Effective mass along ∇z from the ground state's density, in a body-centred tetragonal lattice with space group I4cm

In the infinite continuum, H = −∇² + (∇²√ρ)/√ρ has ground state √ρ, where

ρ = 1 + 0.35 C₁ − 0.25 C₂
C₁ = sin 2z
C₂ = sin 2x sin y cos z − sin x sin 2y cos z

The coordinates are the phases of the reciprocal basis vectors, in which ∇² = ∂x² + ∂y² + 0.25∂z². For small k along ∇z the lowest band is φ|k|². Bound φ = m/m*, which is also a mean-field condensate's superfluid fraction at this density.

Bounds are rounded outwards (lower ones down, upper ones up). Percentages come from the printed numbers.

For periodic u, the state √ρ exp(iκ(z + u)) has energy κ²J, where J = ⟨ρ|∇(z + u)|²⟩ is a mean over the cell. The best u is exact to order κ², so φ = min J/0.25. Subdividing the cell proves 0.35 ≤ ρ ≤ 1.65, so φ ≥ 0.35. By Cauchy–Schwarz, any conserved current also gives a lower bound. A uniform one gives φ ≥ 1/⟨1/ρ⟩ ≥ 0.91, and straight streamlines (Leggett) the mean of each line's harmonic mean, φ ≥ 0.91. At fixed z, ρ averages to 1 + 0.35 sin 2z, so the best u(z) gives the harmonic mean of that, φ ≤ 0.937.

Any u has a residual r = ∇·ρ∇(z + u), and correcting it would lower J by exactly ⟨r (−∇·ρ∇)⁻¹ r⟩. Replacing ρ there by its extremes puts the minimum between J − R/0.35 and J − R/1.65, where R = ⟨r (−∇²)⁻¹ r⟩. These twelve waves are needed, with −∇²f = tf:

wave | t | mean square
f₁ = cos 2z | 1 | 1/2
f₂ = sin 2x sin y sin z − sin x sin 2y sin z | 5.25 | 1/4
f₃ = sin 2z | 1 | 1/2
f₄ = cos x cos y sin 2z | 3 | 1/8
f₅ = sin 4z | 4 | 1/2
f₆ = cos 2x sin 2z + cos 2y sin 2z | 5 | 1/2
f₇ = sin 2x sin y cos z − sin x sin 2y cos z | 5.25 | 1/4
f₈ = sin 2x sin y cos 3z − sin x sin 2y cos 3z | 7.25 | 1/4
f₉ = cos 3x cos y sin 2z + cos x cos 3y sin 2z | 11 | 1/4
f₁₀ = cos 4x sin 2z + cos 4y sin 2z | 17 | 1/2
f₁₁ = cos 3x cos 3y sin 2z | 19 | 1/8
f₁₂ = cos 4x cos 2y sin 2z + cos 2x cos 4y sin 2z | 21 | 1/4

∇z·∇C₁ = 0.5 f₁ and ∇z·∇C₂ = −0.25 f₂. So u = 0 has r = 0.175 f₁ + 0.0625 f₂ and R = 0.175²×(1/2)/1 + 0.0625²×(1/4)/5.25 ≈ 0.01550, giving 0.822 ≤ φ ≤ 0.963, which gains nothing from below. Next vary u in f₁ and f₂.

−∇·(C₁∇f₁) = f₅
−∇·(C₂∇f₁) = (1/4) f₇ + (3/4) f₈
−∇·(C₁∇f₂) = (19/8) f₇ − (23/8) f₈
−∇·(C₂∇f₂) = (1/8) f₃ − (3/8) f₄ − (5/16) f₆ + (11/8) f₉ − (17/16) f₁₀ − (19/8) f₁₁ + (21/16) f₁₂

With coefficients c₁ and c₂, J = 0.25 − 0.175 c₁ − 0.03125 c₂ + 0.5 c₁² + 1.3125 c₂². Near its minimum, u = 0.17 f₁ + 0.01 f₂ has J ≈ 0.23452 and
r = 0.005 f₁ + 0.01 f₂ + 0.0003125 f₃ − 0.0009375 f₄ − 0.0595 f₅ − 0.00078125 f₆ + 0.0023125 f₇ + 0.0419375 f₈ + 0.0034375 f₉ − 0.00265625 f₁₀ − 0.0059375 f₁₁ + 0.00328125 f₁₂.
Then R ≈ 0.000522 (its largest parts being 85% from f₅, 12% from f₈ and 2.4% from f₁), so 0.9321 ≤ φ ≤ 0.9369. The best u has the symmetry of ∇z·∇ρ, and all such waves up to a cutoff give:

symmetrized waves in u | J/0.25 ≤ | φ ≥ | φ ≤ | width/(1 − φ) | time
12 with t ≤ 5.25 | 0.93607 | 0.93501 | 0.93585 | 1.3% | 9 ms
28 with t ≤ 11 | 0.93570 | 0.93556 | 0.93567 | 0.17% | 1 ms
67 with t ≤ 20 | 0.9356461 | 0.9356358 | 0.9356439 | 0.013% | 2 ms
149 with t ≤ 37.25 | 0.93564157 | 0.93564125 | 0.93564150 | 0.00039% | 8 ms

So 1.06878542 ≤ m*/m ≤ 1.06878572. Second order in ρ − 1 gives 1 − 0.01550/0.25, which is provably too high, by about 3.7% of 1 − φ. Along ∇x, φ lies in [0.9919, 0.9920], so that direction is lighter.

Changing the modulation gives:

ρ | second order | certified φ
1 + 0.175 C₁ − 0.125 C₂ | 0.9845 | [0.9843, 0.9844]
1 − 0.25 C₂ | 0.9993 | [0.9992, 0.9993]
1 + 0.35 C₁ | 0.9388 | [0.9367, 0.9368]